A random-field ferromagnet on the square lattice, repeating every 36 sites

The infinite square lattice consists of the integer points (x, y), with metric R² = x² + y². Spins σ = ±1 have H = −Σ J σσ′ − Σ η σ, with bonds on the pairs at R² = 1. The couplings have periods (6,0) and (0,6). Counting x from 0 along each row, the rows y = 0 to 5 of a cell are abcdef, ghijkl, mnopqr, stuvwx, yzABCD, FGKLMN. Two letters name a bond, which may cross into the next cell. Unless listed, J = 1 and η = 0.

Sample 1: η = −1 on l, L; η = 1 on o, B, F; η = −2 on b, d, x, y, A; η = 2 on c, w, N; η = −3 on q; η = 3 on e, u, M; η = −4 on r, C, G; η = 4 on a.
Sample 2: η = −1 on i, w, A, K; η = 1 on b, f, j, x, L; η = −2 on h, v; η = 2 on a, l, p, q, u, z; η = −3 on c, g, C; η = 3 on e; η = −4 on r, D; η = 4 on d, k, n, o, s, t, N.
Sample 3: η = −1 on i, C, D; η = 1 on b, n, q, N; η = −2 on c, e, h, B; η = 2 on j, G, L; η = −3 on f, g, p, s; η = 3 on l, r, x, y, A, K; η = −4 on d, m, o; η = 4 on w, z, M.
Sample 4: η = −1 on w, y; η = 1 on f, D; η = 2 on m, K, M; η = −3 on b; η = 3 on e, G; η = −4 on h, s, x; η = 4 on i, C.

Bound each sample's ground-state energy per cell, E₀, over all configurations of the infinite lattice.

Per cell, E = −S + 2W, where S is the sum of the strengths |J| and |η|, and W is that sum over the broken (positive) terms. A path of bonds between opposite fields, written [a…b], must break a bond or an end's field. If such paths are weighted so that those through each term add to at most its strength, their total weight is at most W. Those tried here repeat no letter and have at most 6 terms.

Sample 1 has S = 121. Its shortest candidates have 3 terms ([AB], [BC], [BL], [CM], [FG], [LM], [ab], [bc], [cd], [de], [qw], [uA], [wC], [wx], [yF]), and the best weights give W ≥ 11. Breaking ab, bc, cd, de, uA, CM, LM, w, B, F in every cell (a single letter is a field) would pay for these, but gives [agl] no break. Allowing up to 4, 5 terms (48, 174 candidates) gives 16, 19.
The certificate puts weight 1 on [ab], [bc], [cd], [de], [qw], [uA], [wC], [yF], [BC], [CM], [LM], [aFG], [ekq], [efl], [opq], [yDN], [agmr], [uvwx], [utsx]. So E₀ ≥ −121 + 2·19 = −83.
Setting σ = +1 only on a, e, f, F, M, N breaks ab, ag, de, ek, fl, yF, CM, DN, FG, LM, c, o, u, w, B, so W = 19 and E₀ = −83. The shortest paths proved 58% of W.

Sample 2 has S = 145. Its shortest candidates have 3 terms ([DN], [KL], [ag], [bc], [bh], [cd], [gl], [hn], [ij], [io], [lr], [pv], [qr], [qw], [rx], [uA], [uv], [wx], [xD], [zA]), and the best weights give W ≥ 15. Breaking ag, cd, gl, hn, lr, pv, qr, qw, uv, DN, KL, b, i, x, A in every cell would pay for these, but gives [abh] no break. Allowing up to 4, 5 terms (96, 323 candidates) gives 23, 24.
The certificate puts weight 1 on [ag], [bc], [cd], [gl], [hn], [ij], [lr], [qr], [rx], [uv], [zA], [DN], [abh], [cio], [dLK], [eMC], [gmn], [pvw], [qwC], [rms], [sxD], [vBL], [zyD], [uABC]. So E₀ ≥ −145 + 2·24 = −97.
Setting σ = −1 only on r, C, D breaks lr, mr, qr, rx, wC, xD, yD, BC, CM, DN, c, g, h, i, v, w, A, K, so W = 24 and E₀ = −97. The shortest paths proved 63% of W.

Sample 3 has S = 147. Its shortest candidates have 3 terms ([AB], [BL], [CM], [DN], [bc], [bh], [cK], [dL], [dj], [eM], [fN], [fl], [gl], [hn], [ij], [jp], [mn], [mr], [no], [pq], [sx], [sy], [wC], [xD], [yD]), and the best weights give W ≥ 18. Breaking cK, dL, eM, fl, fN, gl, mr, pq, sx, sy, AB, BL, b, j, n, C, D in every cell would pay for these, but gives [cbG] no break. Allowing up to 4, 5 terms (107, 330 candidates) gives 23, 26.
The certificate puts weight 1 on [bh], [cK], [dj], [dL], [eM], [fl], [fN], [gl], [hn], [ij], [mr], [sy], [sx], [wC], [yD], [BL], [cbG], [ekl], [pqr], [BCM], [faFy], [mntz], [ouvw], [pvBA], [pjkq], [stuA]. So E₀ ≥ −147 + 2·26 = −95.
Setting σ = −1 only on a, b, c, d, e, f, g, h, i, m, n, o, p, s, t, u breaks aF, bG, cK, dj, dL, ek, eM, fl, fN, gl, ij, jp, mr, pq, pv, sx, sy, tz, uv, uA, b, n, B, C, D, so W = 26 and E₀ = −95. The shortest paths proved 69% of W.

Sample 4 has S = 111. Its shortest candidates have 3 terms ([bG], [hi], [ms], [wC], [xD], [yD]), and the best weights give W ≥ 5. Breaking bG, hi, ms, wC, D in every cell would pay for these, but gives [bci] no break. Allowing up to 4, 5 terms (27, 75 candidates) gives 10, 14.
The certificate puts weight 1 on [bG], [hi], [ms], [yD], [bcK], [mrx], [xDC], [xwC], [bafe], [flgh], [hnoi], [syFG], [stzG], [wvBC]. So E₀ ≥ −111 + 2·14 = −83.
Setting σ = −1 only on b, h, s, x breaks ab, bc, bG, gh, hi, hn, ms, rx, st, sy, wx, xD, w, y, so W = 14 and E₀ = −83. The shortest paths proved 36% of W.

All this took 0.2 s, with the cell's paths already listed.